Classical Heisenberg spins on the square bilayer, with J₁, J₁′, J₂, J₂′ and J₄

The infinite square bilayer consists of the integer points (x, y, z) with z = 0 or 1, with metric R² = x² + y² + z². Each site has a classical unit vector S in three dimensions, and H = Σ J Sᵢ·Sⱼ, counting each pair once, with couplings labelled by symmetry class.

class | R² | example | pairs per site
1 | 1 | (0,0,0) to (1,0,0), Δz = 0 | 2
1′ | 1 | (0,0,0) to (0,0,1), Δz = ±1 | 1/2
2 | 2 | (0,0,0) to (1,0,1), Δz = ±1 | 2
2′ | 2 | (0,0,0) to (1,1,0), Δz = 0 | 2
4 | 4 | (0,0,0) to (2,0,0) | 2

Bound the ground-state energy per site, E₀, for (J₁, J₁′, J₂, J₂′, J₄) = (−4, 3, −3, 3, 2), (3, −1, 2, −1, 1), (4, 3, 3, 3, 1) and (3, 1, −1, 1, 1).

Decimal bounds are rounded outwards (lower ones down, upper ones up). Gaps come from the printed bounds.

The Luttinger–Tisza method relaxes |S| = 1 on every site to ⟨|S|²⟩ = 1 on average. The energy is then a quadratic form in Fourier modes, so E₀ ≥ min λ(k), where λ is the lowest eigenvalue of Λ = ½ Σ J e^(ik·r), summed over the separations r from one sublattice to another. Here k·r = ux + vy, and the sublattices are those of (0,0,0) and (0,0,1). The nonzero upper entries are
Λ₁₁ = Λ₂₂ = J₁(cos u + cos v) + 2J₂′ cos u cos v + J₄(cos 2u + cos 2v)
Λ₁₂ = (1/2)J₁′ + J₂(cos u + cos v)

Symmetric points of the zone, with some exact eigenvalues, are:
k₁ = (0°, 0°): (4J₁ − J₁′ − 4J₂ + 4J₂′ + 4J₄)/2, (4J₁ + J₁′ + 4J₂ + 4J₂′ + 4J₄)/2
k₂ = (180°, 0°): (4J₄ − J₁′ − 4J₂′)/2, (J₁′ − 4J₂′ + 4J₄)/2
k₃ = (180°, 180°): (J₁′ + 4J₂′ + 4J₄ − 4J₁ − 4J₂)/2, (4J₂ + 4J₂′ + 4J₄ − 4J₁ − J₁′)/2

For (−4, 3, −3, 3, 2), in terms of each class's mean C = ⟨Sᵢ·Sⱼ⟩, the energy per site is E = −8C₁ + (3/2)C₁′ − 6C₂ + 6C₂′ + 4C₄ ≥ −51/2. A squared sum of the spins a, b, c, … of a cluster is never negative, and averaging it over the cluster's symmetry images constrains these means. Brackets give the classes of its pairs. Elaborate squares can do better than simple ones, but are listed only where they match the best bound from λ.
On the straight row a (0,0,0), b (1,0,0), c (2,0,0) [ab, bc in class 1; ac in 4], L₁ = ⟨|a − b + c|²⟩ = 3 − 4C₁ + 2C₄ ≥ 0.
On the 6-site cluster a (0,−1,0), b (−1,0,0), c (0,0,0), d (1,0,0), e (0,1,0), f (0,0,1) [ac, bc, cd, ce in 1; cf in 1′; af, bf, df, ef in 2; ab, ad, be, de in 2′; ae, bd in 4], ⟨|a + b − c + d + e − f|²⟩ = 6 − 8C₁ + 2C₁′ − 8C₂ + 8C₂′ + 4C₄, so L₂ = 3 − 4C₁ + C₁′ − 4C₂ + 4C₂′ + 2C₄ ≥ 0. So E + 6 = (1/2)L₁ + (3/2)L₂ ≥ 0.
In floating point, λ = −5/2, −7/2, 21/2 at the symmetric points. The least found is −6, at k = (60°, 60°).
Coplanar spins at azimuth k·r + φ on the site at r (one φ for each sublattice), with k = (60°, 60°), φ = (0°, 0°), all at polar angle 90° (as whenever none is given), have C = (1/2, 1, 1/2, 1/4, −1/2) and E = −6. So E₀ = −6. Relative to the size of the upper bound, the gaps were 325% (bonds) and 0 (squares). The lower bound used only ⟨|S|²⟩ = 1, so it holds for every mode. The uniform mode has eigenvalue −5/2, so at magnetization M, E ≥ −6 + (7/2)M², and a field h ≥ 7, which adds −hM, saturates the spins.

For (3, −1, 2, −1, 1), E = 6C₁ − (1/2)C₁′ + 4C₂ − 2C₂′ + 2C₄ ≥ −29/2.
On (0,0,0), (2,0,0), (1,1,0) [ac, bc in 2′; ab in 4], ⟨|2c − a − b|²⟩ = 6 − 8C₂′ + 2C₄, so L₃ = 3 − 4C₂′ + C₄ ≥ 0.
On the sites of L₁, ⟨|a + 2b + c|²⟩ = 6 + 8C₁ + 2C₄, so L₄ = 3 + 4C₁ + C₄ ≥ 0. So E + 21/2 = (1/2)L₃ + (3/2)L₄ + (1/2)(1 − C₁′) + 4(1 + C₂) ≥ 0.
Here λ = 5/2, 7/2, −21/2 at the symmetric points. The least found is −21/2, at k₃.
Collinear spins with k = (180°, 180°), φ = (0°, 0°) have C = (−1, 1, −1, 1, 1) and E = −21/2. So E₀ = −21/2. The gaps were 38% (bonds) and 0 (squares).

For (4, 3, 3, 3, 1), E = 8C₁ + (3/2)C₁′ + 6C₂ + 6C₂′ + 2C₄ ≥ −47/2.
On the square a (0,0,0), b (1,0,0), c (0,1,0), d (1,1,0) [ab, ac, bd, cd in 1; ad, bc in 2′], ⟨|a + b + c + d|²⟩ = 4 + 8C₁ + 4C₂′, so L₅ = 1 + 2C₁ + C₂′ ≥ 0.
On a (−1,0,0), b (0,0,0), c (1,0,0), d (0,1,0), e (0,0,1) [ab, bc, bd in 1; be in 1′; ae, ce, de in 2; ad, cd in 2′; ac in 4], L₆ = ⟨|a + b + c + d + e|²⟩ = 5 + 6C₁ + 2C₁′ + 6C₂ + 4C₂′ + 2C₄ ≥ 0.
On the regular tetrahedron a (0,0,0), b (1,1,0), c (1,0,1), d (0,1,1) [ac, ad, bc, bd in 2; ab, cd in 2′], ⟨|a + b + c + d|²⟩ = 4 + 8C₂ + 4C₂′, so L₇ = 1 + 2C₂ + C₂′ ≥ 0.
On the sites of L₂, ⟨|a + b + c + d + e + f|²⟩ = 6 + 8C₁ + 2C₁′ + 8C₂ + 8C₂′ + 4C₄, so L₈ = 3 + 4C₁ + C₁′ + 4C₂ + 4C₂′ + 2C₄ ≥ 0. So E + 6 = (3/2)L₅ + (1/2)L₆ + (1/2)L₇ + (1/2)L₈ ≥ 0.
Here λ = 17/2, −11/2, −9/2 at the symmetric points. The least found is −45/8, at k = (180°, 104.5°). A grid of N steps along each reciprocal period misses at most B(2π/N)²/8, where B sums bounds on Λ's second derivatives in those phases. With B = 34, the grids N = 8, 64, 8192 (refined only where needed, in interval arithmetic) have the least λ = −11/2, −5.6218, −5.6250, and so prove E₀ ≥ −8.2, −5.663, −5.6251.
Coplanar spins with k = (180°, 104.5°), φ = (0°, 0°) have C = (−0.6251900, 1, −0.6251900, 0.2503800, 0.0626901) and E ≤ −5.6249. So −5.6251 ≤ E₀ ≤ −5.6249. The gaps were 318% (bonds), 6.7% (squares) and 0.0036% (Luttinger–Tisza, all from the grid and rounding).

For (3, 1, −1, 1, 1), E = 6C₁ + (1/2)C₁′ − 2C₂ + 2C₂′ + 2C₄ ≥ −25/2.
On (0,0,0), (2,0,0), (1,0,1) [ac, bc in 2; ab in 4], ⟨|2c − a − b|²⟩ = 6 − 8C₂ + 2C₄, so L₉ = 3 − 4C₂ + C₄ ≥ 0.
On a (0,−1,0), b (−1,0,0), c (1,0,0), d (0,1,0), e (0,0,1) [ae, be, ce, de in 2; ab, ac, bd, cd in 2′; ad, bc in 4], ⟨|a + b + c + d − 2e|²⟩ = 8 − 16C₂ + 8C₂′ + 4C₄, so L₁₀ = 2 − 4C₂ + 2C₂′ + C₄ ≥ 0.
On the sites of L₁, L₁₁ = ⟨|a + b + c|²⟩ = 3 + 4C₁ + 2C₄ ≥ 0. So E + 11/2 = (3/2)L₅ + (1/4)L₉ + (1/4)L₁₀ + (3/4)L₁₁ + (1/2)(1 + C₁′) ≥ 0.
Here λ = 17/2, −1/2, −9/2 at the symmetric points. The least found is −31/6, at k = (131.8°, 131.8°). With B = 20, the grids N = 8, 64, 8192 have the least λ = −5.1569, −5.16392, −5.16667, and so prove E₀ ≥ −6.7, −5.189, −5.1667.
Coplanar spins with k = (131.8°, 131.8°), φ = (0°, 180°) have C = (−0.66653, −1, 0.66653, 0.44427, −0.11147) and E ≤ −5.1666. So −5.1667 ≤ E₀ ≤ −5.1666. The gaps were 142% (bonds), 6.5% (squares) and 0.0019% (Luttinger–Tisza, all from the grid and rounding).